Stark shift of 4-methylpyrazole at 10 kV/cm

Treat 4-methylpyrazole (SMILES Cc1cn[nH]c1) as a rigid rotor with principal axes a, b and c, ignoring nuclear spin. Its calculated dipole (B3LYP/def2-SVPD) is 0.87 D along the a axis and 2.17 D along the b axis. With no angular momentum about the field, a state is a function of the field's direction n = (x, y, z) in the frame (a, b, c). In GHz, with its rounded rotational constants, a coupling of 0.5034 per D·kV/cm and L = −i n×∇ on the unit sphere,

H = 9.07 L_x² + 3.37 L_y² + 2.49 L_z² − 4.4x − 10.9y.

Bound its lowest eigenvalue E, and how well 10 kV/cm orients the dipole. All claims are about this model, not about experiment.

Bounds, including derived ones and any figure marked "at least", are rounded outwards (lower ones down, upper ones up), and the field term's minimum is rounded down. Gaps and percentages come from the printed bounds.

The field term alone gives E ≥ −11.7546. To use the kinetic energy, take Barta's bound E ≥ min Hψ/ψ with ψ = exp(k·n). The linear part of this local energy is (5.86k_x − 4.4)x + (11.56k_y − 10.9)y, when k_z = 0, and the rest is −9.07(n×k)_x² − 3.37(n×k)_y² − 2.49(n×k)_z². Cancelling the linear part, with k ≈ (0.751, 0.943, 0), proves E ≥ −9.97. The better choice k = (0.4, 0.6, 0) has

Hψ/ψ ≈ −2.056x − 3.964y − 0.896x² + 1.195xy − 0.398y² − 3.804z².

Add 3.81(x² + y² + z² − 1), which is zero, and complete the squares:

2.914(x + 0.2051y − 0.3528)² + 3.289(y − 0.5385)² + 0.0056z² − 5.126.

Done in exact fractions, this gives E ≥ −5.13.

From above, k = (0.53, 0.8, 0) has |⟨n⟩| = coth 2|k| − 1/(2|k|) = 0.522966, with |k| = 0.959635, and energy (0.522966/0.959635)(2.93·0.53² + 5.78·0.8² − 4.4·0.53 − 10.9·0.8). Hence E ≤ −3.558.

For a convergent ladder, keep the spherical harmonics up to J, and within the rest replace the field term by its minimum, about −11.7546. That lowers H and leaves only shell J + 1 coupled; higher shells lie above 2.49(J + 2)(J + 3) − 11.7546. At J = 0 the coupled levels solve E = −4.4²/[3(−5.89 − E)] − 10.9²/[3(−0.19 − E)], the rest of shell 1 lies at 0.69, and the bound is the least of all these.

J | lower | Ritz (upper) | gap/|E| | time
0 | −8.1 | 0 | 224% | 9 ms
1 | −3.80 | −3.35 | 12% | 7 ms
2 | −3.6123 | −3.6038 | 0.24% | 7 ms
3 | −3.610085 | −3.610009 | 0.0021% | 7 ms
4 | −3.6100717 | −3.6100713 | 1.1×10⁻⁵% | 7 ms

So the exponentials miss E by 42% from below and 1.4% from above, and the ladder passes them at J = 1 and J = 2. Second-order perturbation theory, −(4.4²/5.86 + 10.9²/11.56)/3 = −4.527, is too low by at least 0.91. Harmonic libration about the field, with quanta 7.651 and 13.94, gives half their sum less 11.7546, or −0.959, too high by at least 2.6. Taken alone, the dipole along a gives [−0.98339, −0.98338] and the dipole along b gives [−2.9314, −2.9313]; their sum is too low by at least 0.30.

E is concave in the field, and its slope against the relative field is −√(4.4² + 10.9²)⟨cos⟩, for the angle between dipole and field. At 9.9 and 10.1 kV/cm it is at least −3.5496 and −3.67085, against at most −3.61007 midway. So (−3.5496 + 3.61007)/0.01 ≤ √(4.4² + 10.9²)⟨cos⟩ ≤ (−3.61007 + 3.67085)/0.01, and for 4-methylpyrazole ⟨cos⟩ lies in [0.5144, 0.5171]. The last Ritz state has ⟨n⟩ = (0.295, 0.437, 0), uncertified, for a dipole along (0.374, 0.927, 0). The next eigenvalue of this H, 5.86 above E without a field, lies in [4.571980, 4.571991] by the last row's matrices, which is 8.18205 to 8.18207 above it.

Gaps and ratios use the printed bounds unless stated. Intermediate decimals and uncertified values are each rounded from full precision, but the libration estimate uses the printed ones. The comparisons with E use the table's best bounds, which are tighter than the worked exponentials'.